A pentagon in the magnetic field B = 1.2

The vertices are (0, 0), (8, 2), (8, 3), (4, 4) and (1, 4). Bound the lowest eigenvalue λ₁ of the continuum (−i∇ − A)², with curl A = B and hard walls.

Bounds, including that on |A|, are rounded outwards (lower ones down, upper ones up). Percentages come from the printed bounds.

The flux is 1.2×20/2π = 3.82 quanta. Take A = B(0.1x − 0.8y + 1.6, 0.2x − 0.1y − 0.1).

corner | A/B | squared
(0, 0) | (1.6, −0.1) | 2.57
(8, 2) | (0.8, 1.3) | 2.33
(8, 3) | (0, 1.2) | 1.44
(4, 4) | (−1.2, 0.3) | 1.53
(1, 4) | (−1.5, −0.3) | 2.34

So |A| ≤ 1.61B, and by the triangle inequality no √λₙ moves faster than 1.61 per unit of B. If the bound so carried for level n exceeds Ritz value n − 1, Lehmann–Goerisch restores tight lower bounds below n. Each step thus spends at least one level. At B = 0, where Lehmann–Goerisch starts the chain from Liu's bound on a higher level, 1.3312 ≤ λ₁ ≤ 1.3313. Each row carries one bound to the next field, checks it against the Ritz value below it, and encloses λ₁ there.

at the old B | new B | carried bound | Ritz | λ₁
λ₂₇ ≥ 21.10 | 0.01 | (√21.10 − 0.0161)² ≥ 20.95 | λ₂₆ ≤ 20.64 | 1.331 to 1.332
λ₂₆ ≥ 20.30 | 0.02 | (√20.30 − 0.0161)² ≥ 20.15 | λ₂₅ ≤ 19.75 | 1.331 to 1.332
λ₂₄ ≥ 19.16 | 0.03 | (√19.16 − 0.0161)² ≥ 19.01 | λ₂₃ ≤ 18.35 | 1.331 to 1.332
λ₂₃ ≥ 18.17 | 0.06 | (√18.17 − 0.0483)² ≥ 17.76 | λ₂₂ ≤ 17.41 | 1.332 to 1.333
λ₂₁ ≥ 16.95 | 0.09 | (√16.95 − 0.0483)² ≥ 16.55 | λ₂₀ ≤ 16.22 | 1.333 to 1.334
λ₂₀ ≥ 16.09 | 0.12 | (√16.09 − 0.0483)² ≥ 15.70 | λ₁₉ ≤ 15.49 | 1.334 to 1.335
λ₁₉ ≥ 15.37 | 0.18 | (√15.37 − 0.0966)² ≥ 14.62 | λ₁₈ ≤ 14.42 | 1.338 to 1.339
λ₁₇ ≥ 14.19 | 0.24 | (√14.19 − 0.0966)² ≥ 13.47 | λ₁₆ ≤ 13.38 | 1.344 to 1.345
λ₁₆ ≥ 13.28 | 0.27 | (√13.28 − 0.0483)² ≥ 12.93 | λ₁₅ ≤ 12.81 | 1.348 to 1.349
λ₁₅ ≥ 12.70 | 0.35 | (√12.70 − 0.1288)² ≥ 11.79 | λ₁₄ ≤ 11.65 | 1.360 to 1.361
λ₁₄ ≥ 11.60 | 0.4 | (√11.60 − 0.0805)² ≥ 11.05 | λ₁₃ ≤ 10.92 | 1.369 to 1.370
λ₁₃ ≥ 10.89 | 0.42 | (√10.89 − 0.0322)² ≥ 10.67 | λ₁₂ ≤ 10.60 | 1.372 to 1.373
λ₁₂ ≥ 10.53 | 0.53 | (√10.53 − 0.1771)² ≥ 9.411 | λ₁₁ ≤ 9.338 | 1.397 to 1.398
λ₁₁ ≥ 9.305 | 0.57 | (√9.305 − 0.0644)² ≥ 8.916 | λ₁₀ ≤ 8.840 | 1.407 to 1.408
λ₁₀ ≥ 8.820 | 0.61 | (√8.820 − 0.0644)² ≥ 8.441 | λ₉ ≤ 8.383 | 1.418 to 1.419
λ₉ ≥ 8.359 | 0.73 | (√8.359 − 0.1932)² ≥ 7.279 | λ₈ ≤ 7.217 | 1.455 to 1.456
λ₈ ≥ 7.203 | 0.8 | (√7.203 − 0.1127)² ≥ 6.610 | λ₇ ≤ 6.563 | 1.480 to 1.481
λ₇ ≥ 6.549 | 0.91 | (√6.549 − 0.1771)² ≥ 5.673 | λ₆ ≤ 5.618 | 1.523 to 1.524
λ₆ ≥ 5.611 | 0.98 | (√5.611 − 0.1127)² ≥ 5.089 | λ₅ ≤ 5.021 | 1.553 to 1.554
λ₅ ≥ 5.016 | 1.09 | (√5.016 − 0.1771)² ≥ 4.254 | λ₄ ≤ 4.228 | 1.604 to 1.605
λ₄ ≥ 4.222 | 1.2 | (√4.222 − 0.1771)² ≥ 3.525 | λ₃ ≤ 3.190 | 1.65973 to 1.65976

After 21 steps with 691 quintic functions (9.2 s), 1.65973 ≤ λ₁ ≤ 1.65976, a width of 0.0091% of the magnetic shift, which is about 1.65976 − 1.3312 = 0.32856. Also 2.323 ≤ λ₂ ≤ 2.324 and 3.189 ≤ λ₃ ≤ 3.190. The Landau bound λ₁ ≥ B reaches 72% of λ₁, and the diamagnetic bound, which is the field-free 1.3312, reaches 80%. Uncertified, the field-free state has the position covariance C ≈ [0.982, 0.096; 0.096, 0.346], so its shift B² det C/tr C ≈ 0.358 in the best linear gauge is 1.09 times the true one.